Handy–Bessis bounds for the potential 0.1r⁴ (three dimensions, ℓ = 1)

A particle in three dimensions has H = ½p² + V(r), with V = 0.1r⁴ and ħ = m = 1. Its angular momentum is ℓ = 1. Bound the lowest level of this sector, E₀.

Bounds, including derived ones, are rounded outwards (lower ones down, upper ones up). Widths and widening factors come from the printed numbers.

The reduced radial function u obeys −0.5u″ + Uu = Eu, with U = r⁻² + 0.1r⁴, and vanishes at the origin like r². The lowest state has no node, so μₜ = ∫rᵗ Gu dr, with G = r², are the moments of a positive measure. For a test function Gh, (H − E)Gh = GR with
  R = −0.5h″ − 2r⁻¹h′ + (0.1r⁴ − E)h.
At E = E₀, ∫GRu dr = 0. Taking h = rᵗ gives
  0.1μₜ₊₄ − Eμₜ − 0.5t(t + 3)μₜ₋₂ = 0
With μ₀ = 1, in terms of E, μ₁, μ₋₁, μ₂ and μ₃,
  μ₄ = 10E
  μ₅ = 10Eμ₁ + 20μ₋₁
  μ₆ = 50 + 10Eμ₂
  μ₇ = 90μ₁ + 10Eμ₃

Their Hankel matrix must be positive, also when weighted by r⁻¹. For instance,
  μ₂μ₄ − μ₃² = 10Eμ₂ − μ₃² ≥ 0
  μ₃μ₅ − μ₄² = −100E² + 10Eμ₁μ₃ + 20μ₃μ₋₁ ≥ 0
Where that fails, some h has R > 0, which the integral above forbids at E₀. At E = 1.6,
  h = r² − 6r + 9.2
  h′ = 2r − 6
  h″ = 2
  R = 0.1r⁶ − 0.6r⁵ + 0.92r⁴ − 1.6r² + 9.6r − 19.72 + 12r⁻¹
R is positive for r > 0, with minimum 0.17 at r ≈ 1.29. As h > 0 too, the local energy E + R/h exceeds E, and E₀ > 1.6 (Barta).
At E = 2.4,
  h = r⁴ − 8r³ + 20r² − 10.7r − 12.34
  h′ = 4r³ − 24r² + 40r − 10.7
  h″ = 12r² − 48r + 40
  R = 0.1r⁸ − 0.8r⁷ + 2r⁶ − 1.07r⁵ − 3.634r⁴ + 19.2r³ − 62r² + 97.68r − 70.384 + 21.4r⁻¹
R is positive for r > 0, with minimum 0.056 at r ≈ 1.91. Here h changes sign at r ≈ 2.52. Kept only where h < 0, so that hR < 0, the test function is a trial state of energy below E, so E₀ < 2.4.
The table has the best bounds found as more moments are used, each with an exactly checked h. Diagonalization guides the search for E. The interval's width is relative to the first excitation energy in this sector, E₁ − E₀ ≈ 2.61.

moments up to | matrix size | E₀ | width | seconds
r⁴ | 3 | ≥ −0.1 | — | 0.05
r⁶ | 4 | ≥ 1.75 | — | 0.06
r⁸ | 5 | [1.77, 2.28] | 0.20 | 0.07
r¹⁰ | 6 | [2.042, 2.18] | 0.053 | 0.08
r¹² | 7 | [2.062, 2.089] | 0.010 | 0.1
r¹⁴ | 8 | [2.0763, 2.0815] | 0.0020 | 0.1
r¹⁶ | 9 | [2.0780, 2.07898] | 3.8×10⁻⁴ | 0.1
r²⁰ | 11 | [2.078507, 2.078538] | 1.2×10⁻⁵ | 0.2
r²⁴ | 13 | [2.07852132, 2.0785223] | 3.8×10⁻⁷ | 0.3
r²⁸ | 15 | [2.07852167, 2.07852171] | 1.5×10⁻⁸ | 0.4

With moments up to r¹⁰: leaving out the matrix weighted by r⁻¹ widens the interval to [1.2, 2.9], by a factor of 12. Any positive factor may multiply both the measure and the test function, which changes the recursion. With moments up to r¹⁰, and factors scaled to the diagonalized state's size:

factor | E₀ | width
exp(−0.7r) | [2.040, 2.14] | 0.038
exp(−2r) | [2.033, 2.14] | 0.041
exp(−4r) | [1.93, 2.116] | 0.071
exp(−0.2r²) | [2.063, 2.097] | 0.013
exp(−0.6r²) | [2.0773, 2.086] | 0.0033
exp(−1.4r²) | [−5.7, 2.32] | 3.1

With the factor exp(−0.6r²),
  R = −0.5h″ + (1.2r − 2r⁻¹)h′ + (0.1r⁴ − 0.72r² + 3 − E)h
  0.1μₜ₊₄ − 0.72μₜ₊₂ + [0.6(2t + 5) − E]μₜ − 0.5t(t + 3)μₜ₋₂ = 0
At E = 2,
  h = r⁴ − 10r³ + 30r² − 20r + 50
  h′ = 4r³ − 30r² + 60r − 20
  h″ = 12r² − 60r + 60
  R = 0.1r⁸ − r⁷ + 2.28r⁶ + 5.2r⁵ − 10.8r⁴ − 31.6r³ + 52r² + 46r − 100 + 40r⁻¹
R is positive for r > 0, with minimum 1.3 at r ≈ 1.74. Also h > 0, so E₀ > 2.
At E = 2.09,
  h = r⁴ − 2r³ − 2r² − 0.8r − 21
  h′ = 4r³ − 6r² − 4r − 0.8
  h″ = 12r² − 12r − 4
  R = 0.1r⁸ − 0.2r⁷ − 0.92r⁶ + 1.36r⁵ + 5.05r⁴ − 8.444r³ − 5.5r² + 16.312r − 9.11 + 1.6r⁻¹
R is positive for r > 0, with minimum 0.040 at r ≈ 2.21. Here h changes sign at r ≈ 3.28, so E₀ < 2.09.

moments up to | E₀ with this factor | width | seconds
r⁴ | ≥ 1.70 | — | 0.08
r⁶ | [1.93, 2.37] | 0.17 | 0.08
r⁸ | [2.030, 2.087] | 0.022 | 0.07
r¹⁰ | [2.0773, 2.086] | 0.0033 | 0.08
r¹² | [2.0778, 2.07891] | 4.3×10⁻⁴ | 0.1
r¹⁴ | [2.07843, 2.078567] | 5.2×10⁻⁵ | 0.1
r¹⁶ | [2.0785189, 2.078536] | 6.6×10⁻⁶ | 0.2
r²⁰ | [2.07852162, 2.07852189] | 1.0×10⁻⁷ | 0.2

Together, these bounds put E₀ in [2.07852167, 2.07852171].

Perturbation theory about the oscillator 0.72r², whose lowest state is r² exp(−0.6r²), multiplies that state by 1 + h₁ + h₂ + …, with
  h₁ = (257r² − 30r⁴)/1440
  h₂ = (25790r² + 51599r⁴ − 13420r⁶ + 900r⁸)/4147200
Its partial sums, of the terms as rounded, compare with the best bounds on E₀ as follows.

order | energy term | sum | (sum − nearer bound)/(E₁ − E₀)
0 and 1 | 607/288 ≈ 2.107639 | 2.107639 | 0.011
2 | −2579/82944 ≈ −0.031093 | 2.076546 | −7.6×10⁻⁴
3 | ≈ 0.002461 | 2.079007 | 1.9×10⁻⁴
4 | ≈ −0.001095 | 2.077912 | −2.3×10⁻⁴
5 | ≈ 0.001374 | 2.079286 | 2.9×10⁻⁴
6 | ≈ −0.001815 | 2.077471 | −4.0×10⁻⁴

Let E* be the lowest level for ℓ = 2. With test functions r³ exp(−0.6r²) h,
  R = −0.5h″ + (1.2r − 3r⁻¹)h′ + (0.1r⁴ − 0.72r² + 4.2 − E)h
  0.1μₜ₊₄ − 0.72μₜ₊₂ + [0.6(2t + 7) − E]μₜ − 0.5t(t + 5)μₜ₋₂ = 0
  μ₄ = −42 + 10E + 7.2μ₂
  μ₅ = −54μ₁ + 10Eμ₁ + 30μ₋₁ + 7.2μ₃
  μ₆ = −232.4 + 72E − 14.16μ₂ + 10Eμ₂
At E = 3.11,
  h = r⁴ − 10r³ + 28r² − 22r + 43
  h′ = 4r³ − 30r² + 56r − 22
  h″ = 12r² − 60r + 56
  R = 0.1r⁸ − r⁷ + 2.08r⁶ + 5r⁵ − 9.97r⁴ − 31.06r³ + 48.76r² + 69.62r − 149.13 + 66r⁻¹
R is positive for r > 0, with minimum 0.049 at r ≈ 1.82. Also h > 0, so E* > 3.11.
At E = 3.2,
  h = r⁴ − 6.4r² − 2r − 40
  h′ = 4r³ − 12.8r − 2
  h″ = 12r² − 12.8
  R = 0.1r⁸ − 1.36r⁶ − 0.2r⁵ + 6.408r⁴ + 1.44r³ − 10.96r² − 4.4r + 4.8 + 6r⁻¹
R is positive for r > 0, with minimum 0.13 at r ≈ 1.34. Here h changes sign at r ≈ 3.28, so E* < 3.2.
Moments up to r²⁰ put E* in [3.17034806, 3.17034835], and E* − E₀ in [1.09182635, 1.09182668].